Bounds on the charge dispersion of a superconducting island with Josephson energy −20 cos φ + 4 cos 2φ

A superconducting island has H = 4(n − g)² + V in units of its charging energy e²/2C, with V = −20 cos φ + 4 cos 2φ. The phase φ has period 2π, and n = −i d/dφ counts Cooper pairs, with no cut-off. The offset charge is g. V has a local minimum of −16.0 at φ = 0; a local maximum of 24.0 at φ = π. Bound the charge dispersion, Δ, which is the ground energy at g = ½ minus that at g = 0.

Bounds, including derived ones, are rounded outwards (lower ones down, upper ones up). Percentages and the relative width of Δ's interval come from the printed numbers.

Gauging g away makes ψ periodic at g = 0 and antiperiodic at g = ½. Let E₀ be the lowest periodic level, and E₊ and E₋ the lowest even and odd antiperiodic ones, so that Δ = min(E₊, E₋) − E₀. In z = cos φ, V = 8z² − 20z − 4. Each of these states has the sign of a known function G, so μₜ = ∫zᵗ Gψ dφ are moments of a positive measure (Handy and Bessis). Write (H − E)Gh = GR, with primes for d/dz. Then ∫GRψ = 0 for h = zᵗ is their recursion, and their Hankel minors are nonnegative.
For E₀, with G = 1 and μ₀ = 1:
  R = (4z² − 4)h″ + 4zh′ + (8z² − 20z − 4 − E)h
  8μₜ₊₂ − 20μₜ₊₁ + [4(t + 1)(t − 1) − E]μₜ − 4t(t − 1)μₜ₋₂ = 0
  μ₂ = 0.5 + 0.125E + 2.5μ₁
  μ₃ = (20 + 5E + 100μ₁ + 2Eμ₁)/16
  μ₄ = (216 + 42E + E² + 760μ₁ + 40Eμ₁)/64
  μ₂ − μ₁² = 0.5 + 0.125E + 2.5μ₁ − μ₁² ≥ 0
For E₊, with G = cos(φ/2) and μ₀ = 1:
  R = (4z² − 4)h″ + (8z − 4)h′ + (8z² − 20z − 3 − E)h
  8μₜ₊₂ − 20μₜ₊₁ + [(2t + 3)(2t − 1) − E]μₜ − 4tμₜ₋₁ − 4t(t − 1)μₜ₋₂ = 0
  μ₂ = 0.375 + 0.125E + 2.5μ₁
  μ₃ = (23 + 5E + 90μ₁ + 2Eμ₁)/16
  μ₄ = (231 + 32E + E² + 544μ₁ + 40Eμ₁)/64
  μ₂ − μ₁² = 0.375 + 0.125E + 2.5μ₁ − μ₁² ≥ 0
For E₋, with G = sin(φ/2) and μ₀ = 1:
  R = (4z² − 4)h″ + (8z + 4)h′ + (8z² − 20z − 3 − E)h
  8μₜ₊₂ − 20μₜ₊₁ + [(2t + 3)(2t − 1) − E]μₜ + 4tμₜ₋₁ − 4t(t − 1)μₜ₋₂ = 0
  μ₂ = 0.375 + 0.125E + 2.5μ₁
  μ₃ = (7 + 5E + 90μ₁ + 2Eμ₁)/16
  μ₄ = (71 + 32E + E² + 416μ₁ + 40Eμ₁)/64
  μ₂ − μ₁² = 0.375 + 0.125E + 2.5μ₁ − μ₁² ≥ 0

An h with R > 0 contradicts this, and so excludes E. For G = 1 and E = −12.134,
  h = z⁸ + 1000z⁶ − 10000z⁵ − 44000z⁴ + 47000z³ + 530000z² + 954000z + 521700
  h′ = 8z⁷ + 6000z⁵ − 50000z⁴ − 176000z³ + 141000z² + 1060000z + 954000
  h″ = 56z⁶ + 30000z⁴ − 200000z³ − 528000z² + 282000z + 1060000
  R = 8z¹⁰ − 20z⁹ + 8264.134z⁸ − 100000z⁷ − 90z⁶ + 174660z⁵ + 6104z⁴ − 93702z³ − 3380z² + 13836z + 3507.8
R is positive for −1 < z < 1, with minimum 1200 at z ≈ −0.259. As h > 0 too, the local energy E + R/h exceeds E, and E₀ > −12.134 (Barta).
For G = 1 and E = −12.126,
  h = −z⁸ − 4000z⁶ + 30000z⁵ + 130000z⁴ − 138000z³ − 1540000z² − 2770000z − 1513000
  h′ = −8z⁷ − 24000z⁵ + 150000z⁴ + 520000z³ − 414000z² − 3080000z − 2770000
  h″ = −56z⁶ − 120000z⁴ + 600000z³ + 1560000z² − 828000z − 3080000
  R = −8z¹⁰ + 20z⁹ − 32264.126z⁸ + 320000z⁷ − 168280z⁶ − 460220z⁵ + 296380z⁴ + 150612z³ − 98040z² − 17020z + 25362
R is positive for −1 < z < 1, with minimum 13000 at z ≈ 0.905. Here h < 0, so the local energy E + R/h is below E, and E₀ < −12.126.
For G = cos(φ/2) and E = −12.133,
  h = z⁶ − 20z⁵ − 300z⁴ − 270z³ + 2980z² + 8370z + 6290
  h′ = 6z⁵ − 100z⁴ − 1200z³ − 810z² + 5960z + 8370
  h″ = 30z⁴ − 400z³ − 3600z² − 1620z + 5960
  R = 8z⁸ − 180z⁷ − 1822.867z⁶ + 1233.34z⁵ + 2780.1z⁴ − 1665.91z³ − 703.66z² + 243.21z + 126.57
R is positive for −1 < z < 1. Also h > 0, so E₊ > −12.133.
For G = cos(φ/2) and E = −12.125,
  h = −z⁶ + 20z⁵ + 300z⁴ + 260z³ − 2940z² − 8260z − 6190
  h′ = −6z⁵ + 100z⁴ + 1200z³ + 780z² − 5880z − 8260
  h″ = −30z⁴ + 400z³ + 3600z² + 1560z − 5880
  R = −8z⁸ + 180z⁷ + 1822.875z⁶ − 1313.5z⁵ − 2262.5z⁴ + 1172.5z³ + 772.5z² − 372.5z + 76.25
R is positive for −1 < z < 1, with minimum 13 at z ≈ 0.891. Here h < 0, so the local energy E + R/h is below E, and E₊ < −12.125.
Together these prove only E₊ − E₀ < 0.009. The table has the best bounds found as more moments are used, each with an exactly checked h. Diagonalization guides the search for E.

moments up to | E₀ | E₊ | E₋ | Δ | seconds
z⁴ | [−12.33, −11.92] | [−12.45, −11.86] | [−3.87, −2.6] | ≤ 0.47 | 0.08
z⁶ | [−12.152, −12.111] | [−12.1313, −12.1276] | [−3.51, −3.38] | ≤ 0.0244 | 0.1
z⁸ | [−12.13041, −12.1294] | [−12.12900, −12.12879] | [−3.4540, −3.4517] | [0.00040, 0.00162] | 0.1
z¹⁰ | [−12.1299374, −12.1299279] | [−12.1289129, −12.1289105] | [−3.452729, −3.452710] | [0.0010150, 0.0010269] | 0.1
z¹² | [−12.12993264, −12.12993258] | [−12.12891153, −12.12891151] | [−3.45272034, −3.45272025] | [0.00102105, 0.00102113] | 0.2

The last interval for Δ has a width of 7.8×10⁻⁵ times its midpoint. At g = ½ the ground state is even about φ = 0 in this gauge, and the first excitation energy lies in [8.67619117, 8.67619128].

The same method gives Δ as the capacitance is scaled, with V and the unit of energy kept. The factor 3 was not tried, as diagonalization gives too small a Δ there. The semiclassical estimate is 2ω exp(−S)/√(eπ), where ω is a well's harmonic quantum and S the action under the barrier at ω/2 above the minimum.

factor | Δ | ω | S | estimate | against the nearer bound
0.5 | [0.030978, 0.030999] | 8.000 | 6.070 | 0.0127 | 59% below
1 | [0.00102105, 0.00102113] | 5.657 | 9.050 | 4.54×10⁻⁴ | 56% below
2 | [0.00000922206, 0.00000922252] | 4.000 | 13.315 | 4.52×10⁻⁶ | 51% below